Onsager's bound with moving nuclei: one of charge 2 and mass 2, with two of charge −1

In the 3D continuum and in atomic units, one particle of mass 2 and charge 2 and two of mass 1 and charge −1 interact by Coulomb forces alone. No exchange symmetry is imposed. Bound E, the bottom of the spectrum at zero total momentum.

Final and intermediate bounds are rounded outwards (lower ones down, upper ones up), with their coefficients rounded in the safe direction. Gaps come from the printed bounds.

1. Equal shares. Drop the repulsions, and let each particle split its kinetic energy equally among its attractive pairs. Each of the 2 pairs is a hydrogen atom, ak² − 2/r ≥ −4/(4a), where k is conjugate to r and a = 1/8 + 1/2 = 5/8. So E ≥ −8/(4·(5/8)) = −3.2.

2. Tuned shares. Write the momenta as Q for the positive particle and −Q/2 + vⱼ for the negative ones, where Σ vⱼ = 0. Let S′ = Σ vⱼ². The commutators of rᵢⱼ with −vⱼ and Q are 1/2 and 1 times the canonical one. The kinetic energy is S′/2 + Q²/2. Since (1/2)·0.828 + 0.586 = 1, k = −0.828vⱼ + 0.586Q is conjugate to rᵢⱼ, and Σ k² ≤ 0.68559S′ + 0.68680Q². With a = 0.728, aΣ k² is at most the kinetic energy, term by term, so E ≥ −8/(4·0.728) = −250/91 ≥ −2.748.

3. Onsager's argument. Split 1/r = w + s with s = δ/(e^(δr) − 1). At wavenumber cδ, w's Fourier transform is proportional to 1/c² − Σ 2n/(n² + c²)², which is positive (Mathieu). So Σ qᵢqⱼw ≥ 0 with i = j included, and w(0) = δ/2. The w terms of all pairs are at least −(4 + 2)δ/4. Of the s terms keep only the attractions, with the last step's a and Hulthén's ak² − 2s ≥ −(2 − aδ)²/(4a):
E ≥ −2(2 − 0.728δ)²/(4·0.728) − 3δ/2 ≥ −2.748 + δ/2 − 0.364δ². At δ = 0.69, E ≥ −2.577.

4. A trial state. Form an atom. In a product of e^(−ζr) about a nucleus, the recoil's cross terms vanish, and the reduced mass is 2/3. Each pair repels by 5ζ/8.
With two particles attached, the energy 3ζ²/2 − 4ζ + 5ζ/8 is −243/128 at ζ = 9/8.
So E ≤ −243/128 ≤ −1.898.

Result: −2.577 ≤ E ≤ −1.898. Relative to the trial state's total binding, 1.898, the gaps are 68.6% (equal shares), 44.8% (tuned shares) and 35.8% (Onsager).

Second case. One particle of mass 4 and charge 2 and two of mass 1 and charge −1 interact by Coulomb forces alone.

1. Equal shares. Each of the 2 pairs is a hydrogen atom, ak² − 2/r ≥ −4/(4a), where k is conjugate to r and a = 1/16 + 1/2 = 9/16. So E ≥ −8/(4·(9/16)) = −32/9 ≥ −3.556.

2. Tuned shares. The kinetic energy is S′/2 + 3Q²/8. Since (1/2)·0.899 + 0.5505 = 1, k = −0.899vⱼ + 0.5505Q is conjugate to rᵢⱼ, and Σ k² ≤ 0.80821S′ + 0.60611Q². With a = 0.618, aΣ k² is at most the kinetic energy, term by term, so E ≥ −8/(4·0.618) = −1000/309 ≥ −3.237.

3. Onsager's argument. The w terms of all pairs are at least −(4 + 2)δ/4. Of the s terms keep only the attractions, with the last step's a and Hulthén's ak² − 2s ≥ −(2 − aδ)²/(4a):
E ≥ −2(2 − 0.618δ)²/(4·0.618) − 3δ/2 ≥ −3.237 + δ/2 − 0.309δ². At δ = 0.81, E ≥ −3.035.

4. A trial state. Form an atom. In a product of e^(−ζr) about a nucleus, the recoil's cross terms vanish, and the reduced mass is 0.8. Each pair repels by 5ζ/8.
With two particles attached, the energy 5ζ²/4 − 4ζ + 5ζ/8 is −2.278125 at ζ = 1.35.
So E ≤ −2.278125 ≤ −2.278.

Result: −3.035 ≤ E ≤ −2.278. Relative to the trial state's total binding, 2.278, the gaps are 56.1% (equal shares), 42.1% (tuned shares) and 33.2% (Onsager).

Third case. One particle of mass 10 and charge 2 and two of mass 1 and charge −1 interact by Coulomb forces alone.

1. Equal shares. Each of the 2 pairs is a hydrogen atom, ak² − 2/r ≥ −4/(4a), where k is conjugate to r and a = 1/40 + 1/2 = 0.525. So E ≥ −8/(4·0.525) = −80/21 ≥ −3.810.

2. Tuned shares. The kinetic energy is S′/2 + 0.3Q². Since (1/2)·0.954 + 0.523 = 1, k = −0.954vⱼ + 0.523Q is conjugate to rᵢⱼ, and Σ k² ≤ 0.91012S′ + 0.54706Q². With a = 0.548, aΣ k² is at most the kinetic energy, term by term, so E ≥ −8/(4·0.548) = −500/137 ≥ −3.650.

3. Onsager's argument. The w terms of all pairs are at least −(4 + 2)δ/4. Of the s terms keep only the attractions, with the last step's a and Hulthén's ak² − 2s ≥ −(2 − aδ)²/(4a):
E ≥ −2(2 − 0.548δ)²/(4·0.548) − 3δ/2 ≥ −3.650 + δ/2 − 0.274δ². At δ = 0.91, E ≥ −3.422.

4. A trial state. Form an atom. In a product of e^(−ζr) about a nucleus, the recoil's cross terms vanish, and the reduced mass is 10/11. Each pair repels by 5ζ/8.
With two particles attached, the energy 1.1ζ² − 4ζ + 5ζ/8 is −3645/1408 at ζ = 135/88.
So E ≤ −3645/1408 ≤ −2.588.

Result: −3.422 ≤ E ≤ −2.588. Relative to the trial state's total binding, 2.588, the gaps are 47.2% (equal shares), 41.0% (tuned shares) and 32.2% (Onsager).

Fourth case. One particle of mass 50 and charge 2 and two of mass 1 and charge −1 interact by Coulomb forces alone.

1. Equal shares. Each of the 2 pairs is a hydrogen atom, ak² − 2/r ≥ −4/(4a), where k is conjugate to r and a = 1/200 + 1/2 = 0.505. So E ≥ −8/(4·0.505) = −400/101 ≥ −3.961.

2. Tuned shares. The kinetic energy is S′/2 + 0.26Q². Since (1/2)·0.99 + 0.505 = 1, k = −0.99vⱼ + 0.505Q is conjugate to rᵢⱼ, and Σ k² ≤ 0.9801S′ + 0.51005Q². With a = 0.509, aΣ k² is at most the kinetic energy, term by term, so E ≥ −8/(4·0.509) = −2000/509 ≥ −3.930.

3. Onsager's argument. The w terms of all pairs are at least −(4 + 2)δ/4. Of the s terms keep only the attractions, with the last step's a and Hulthén's ak² − 2s ≥ −(2 − aδ)²/(4a):
E ≥ −2(2 − 0.509δ)²/(4·0.509) − 3δ/2 ≥ −3.930 + δ/2 − 0.2545δ². At δ = 0.98, E ≥ −3.685.

4. A trial state. Form an atom. In a product of e^(−ζr) about a nucleus, the recoil's cross terms vanish, and the reduced mass is 50/51. Each pair repels by 5ζ/8.
With two particles attached, the energy 1.02ζ² − 4ζ + 5ζ/8 is −6075/2176 at ζ = 225/136.
So E ≤ −6075/2176 ≤ −2.791.

Result: −3.685 ≤ E ≤ −2.791. Relative to the trial state's total binding, 2.791, the gaps are 41.9% (equal shares), 40.8% (tuned shares) and 32.0% (Onsager).